Kambe's coupling scheme for a Heisenberg magnet on a triangle with a tail

Site i has spin sᵢ and spin vector Sᵢ (ħ = 1). Find the lowest eigenvalue E₀, and the fields h at which the magnetization jumps when −hΣᵢ Sᵢᶻ is added, for
  (a) H = 2S₁·S₂ + 2S₁·S₃ + 2S₁·S₄ + 3S₃·S₄, with all spins 1
  (b) H = 2S₁·S₂ + 2S₁·S₃ + 2S₁·S₄ + 3S₃·S₄, with all spins 1/2
  (c) H = 3S₁·S₂ + 3S₁·S₃ + 3S₁·S₄ − S₃·S₄, with spin 1 on sites 1, 3 and 4; 1/2 on site 2
  (d) H = 2S₁·S₂ + 2S₁·S₃ + 2S₁·S₄ − S₃·S₄, with all spins 1

(a) Let A = S₃ + S₄, B = S₂ + A, S = S₁ + B. Then
  H = 3S₃·S₄ + 2S₁·B = (3/2)A² − B² + S² − 8.
These squares commute, a group of spin p has the square p(p + 1), and only the triangle rule ties their spins. For each spin of each group, keep the least sum of the terms within it, with the spins of its two parts that reach it:
  For A, spin 0 gives 0; 1 gives 3; 2 gives 9
  For B, spin 0 from (1, 1) gives 3; 1 from (1, 0) gives −2; 2 from (1, 1) gives 3 − 6 = −3; 3 from (1, 2) gives 9 − 12 = −3
  For S, spin 0 from (1, 1) gives −2; 1 from (1, 2) gives −3 + 2 = −1; 2 from (1, 2) gives −3 + 6 = 3; 3 from (1, 2) gives −3 + 12 = 9; 4 from (1, 3) gives −3 + 20 = 17

So E₀ = −2 − 8 = −10, at total spin 0. Minimizing each square separately would give −20, 100% too low. The slopes of the lower convex hull of the last line are the fields: the magnetization jumps to 1 at h = 1, to 2 at h = 4, to 3 at h = 6 and to 4 at h = 8.

(b) With the same groups,
  H = 3S₃·S₄ + 2S₁·B = (3/2)A² − B² + S² − 3.
The least partial sums are
  For A, spin 0 gives 0; 1 gives 3
  For B, spin 1/2 from (1/2, 0) gives −3/4; 3/2 from (1/2, 1) gives 3 − 15/4 = −3/4
  For S, spin 0 from (1/2, 1/2) gives −3/4; 1 from (1/2, 1/2) gives −3/4 + 2 = 5/4; 2 from (1/2, 3/2) gives −3/4 + 6 = 21/4

So E₀ = −3/4 − 3 = −15/4, at total spin 0. Minimizing each square separately would give −27/4, 80% too low. The magnetization jumps to 1 at h = 2 and to 2 at h = 4.

(c) With the same groups,
  H = −S₃·S₄ + 3S₁·B = −(1/2)A² − (3/2)B² + (3/2)S² − 1.
The least partial sums are
  For A, spin 0 gives 0; 1 gives −1; 2 gives −3
  For B, spin 1/2 from (1/2, 1) gives −1 − 9/8 = −17/8; 3/2 from (1/2, 2) gives −3 − 45/8 = −69/8; 5/2 from (1/2, 2) gives −3 − 105/8 = −129/8
  For S, spin 1/2 from (1, 3/2) gives −69/8 + 9/8 = −15/2; 3/2 from (1, 5/2) gives −129/8 + 45/8 = −21/2; 5/2 from (1, 5/2) gives −129/8 + 105/8 = −3; 7/2 from (1, 5/2) gives −129/8 + 189/8 = 15/2

So E₀ = −21/2 − 1 = −23/2, at total spin 3/2. Minimizing each square separately would give −16, 39% too low. The magnetization jumps to 5/2 at h = 15/2 and to 7/2 at h = 21/2.

(d) With the same groups,
  H = −S₃·S₄ + 2S₁·B = −(1/2)A² − B² + S².
The least partial sums are
  For A, spin 0 gives 0; 1 gives −1; 2 gives −3
  For B, spin 0 from (1, 1) gives −1; 1 from (1, 2) gives −3 − 2 = −5; 2 from (1, 2) gives −3 − 6 = −9; 3 from (1, 2) gives −3 − 12 = −15
  For S, spin 0 from (1, 1) gives −5; 1 from (1, 2) gives −9 + 2 = −7; 2 from (1, 3) gives −15 + 6 = −9; 3 from (1, 3) gives −15 + 12 = −3; 4 from (1, 3) gives −15 + 20 = 5

So E₀ = −9, at total spin 2. Minimizing each square separately would give −15, 67% too low. The magnetization jumps to 3 at h = 6 and to 4 at h = 8.